16 + 10 unequal charges on the sphere S² with the logarithmic repulsion −ln r

26 classical particles lie on the unit sphere in ℝ³: 16 of kind A with charge q = 1 and 10 of kind B with charge q = 4. A pair at chord distance r has the energy qq′ times −ln r. Enclose the lowest total energy E₀.

Bounds are rounded outwards (lower ones down, upper ones up). Unless stated otherwise, gaps come from the printed bounds.

With t = x·y = 1 − r²/2, two unit charges have f(t) = −½ ln(2 − 2t). The zonal polynomials of S² are P₁ = t, P₂ = (3t² − 1)/2, P₃ = (5t³ − 3t)/2, P₄ = (35t⁴ − 30t² + 3)/8, … By the addition theorem, Σ_ij z_i z_j P_k(t_ij) ≥ 0 for any weights z.

First take z = q. Then any h = Σ c_k P_k ≤ f with c₁, c₂, … ≥ 0 gives E₀ ≥ [3136c₀ − 176h(1)]/2, as Σq = 56 and Σq² = 176. That is the Delsarte–Yudin problem for M = 196/11 ≈ 17.818 equal particles. If their low multipoles vanished, a particle's partners would have Σ t^j = M⟨t^j⟩ − 1, with the uniform average ⟨t^j⟩, that is −1, 4.9394, −1, 2.5636, −1, 1.5455, … The best h of degree m touches f at the nodes t of their Gauss or Radau rule, with weights w, and proves 88 Σ w f. The table uses the unrounded t and w.
m | t (w) | f(t) | lower bound
1 | −0.059 (16.82) | −0.3755 | −556
2 | −1 (4.15), 0.249 (12.66) | −0.6931, −0.2034 | −480.1
3 | −0.611 (8.21), 0.466 (8.61) | −0.5851, −0.03247 | −447.2
4 | −1 (1.78), −0.359 (8.29), 0.556 (6.75) | −0.6931, −0.5001, 0.05983 | −437.64
5 | −0.809 (4.2), −0.138 (7.06), 0.608 (5.56) | −0.6431, −0.4114, 0.1212 | −434.03
6 | −1 (0.72), −0.704 (4.37), −0.074 (6.44), 0.618 (5.29) | −0.6931, −0.6132, −0.3822, 0.1340 | −433.55

A single h touches f at the same t for all pairs, whatever their charges. Instead give pairs of the kinds a and b their own h_ab = c_ab + Σ G_k[a, b] P_k ≤ f. If the matrices G_k are positive semidefinite, each multipole term T_k = ½ Σ_ij q_i q_j G_k[a_i, a_j] P_k(t_ij) is nonnegative, and E is a constant plus Σ_pairs qq′(f − h_ab) + Σ T_k. A certificate of degree 4, checked in interval arithmetic, is
h_AA = −0.23035 + 0.6759 P₁ + 0.3005 P₂ + 0.1559 P₃ + 0.0685 P₄
h_AB = −0.23205 + 0.6513 P₁ + 0.2687 P₂ + 0.1172 P₃ + 0.0387 P₄
h_BB = −0.23832 + 0.6277 P₁ + 0.2403 P₂ + 0.0898 P₃ + 0.0223 P₄
The G_k pass an exact positivity test, with determinants 7.1×10⁻⁵, 1.0×10⁻⁵, 0.00026, 3.0×10⁻⁵. The constant is qq′c_ab for each pair, less ½q² Σ_k G_k[a, a] for each particle:
E₀ ≥ 120 × (−0.23035) + 640 × (−0.23205) + 720 × (−0.23832) − 8 × 1.2008 − 80 × 0.9801 = −435.7588.

Semidefinite programs give the best certificates. The middle columns are the dual optimum's nearest shell with at least 0.05 partners, as t (partners), and are uncertified.
degree | A around A | A around B | B around B | lower bound | seconds
1 | 0.021 (15) | −0.035 (16) | −0.095 (9) | −556 | 0.04
2 | 0.362 (12.27) | 0.283 (11.59) | 0.196 (6.93) | −479.3 | 0.06
4 | 0.715 (8.26) | 0.597 (5.1) | 0.467 (4.3) | −435.69 | 0.1
6 | 0.834 (4.78) | 0.667 (4.07) | 0.494 (3.81) | −429.95 | 0.2
9 | 0.869 (2.57) | 0.706 (4.23) | 0.494 (3.28) | −428.722 | 0.3
15 | 0.875 (2.4) | 0.716 (3.81) | 0.506 (3.1) | −428.459 | 0.5
24 | 0.875 (2.41) | 0.716 (3.79) | 0.506 (3.11) | −428.458 | 1.1

The best of 800 numerical descents (point group C1) has its nearest pairs in these ranges (up to four in a row).
pairs | t (partners) | energy of all such pairs
A around A | 0.9 to 0.81 (1.88), 0.74 to 0.31 (2.75), 0.23 to 0.01 (3.38), −0.05 to −0.09 (0.5) | −28.792
A around B | 0.75 to 0.58 (4.3), 0.51 to 0.21 (2.3), 0.12 to −0.33 (4.7), −0.45 to −0.64 (2.4) | −157.121
B around B | 0.53 to 0.5 (2.6), 0.43 (0.2), 0.09 to −0.03 (2), −0.13 (0.2) | −242.413
So −428.458 ≤ E₀ ≤ −428.326. Relative to the correlation energy (the 142.5 saved over random positions), the gap is 3.7% with a single h of degree 6, and with matrices 90% at degree 1, 36% at 2, 5.2% at 4, 1.1% at 6, 0.28% at 9, 0.093% at 15 and 0.093% at 24.

From unrounded values, the last gap comes from f − h on AB pairs (28%), f − h on AA pairs (15%), T₇ (8%), T₈ (7%) and other terms, each no larger (42% in all). In the degree-24 certificate, the top eigenvectors of G₁, G₂, …, times the charges, weight a B 3.78, 3.37, 2.78, 2.06, 1.27, 0.45, −0.32, −0.97 times as much as an A, against the charge ratio 4.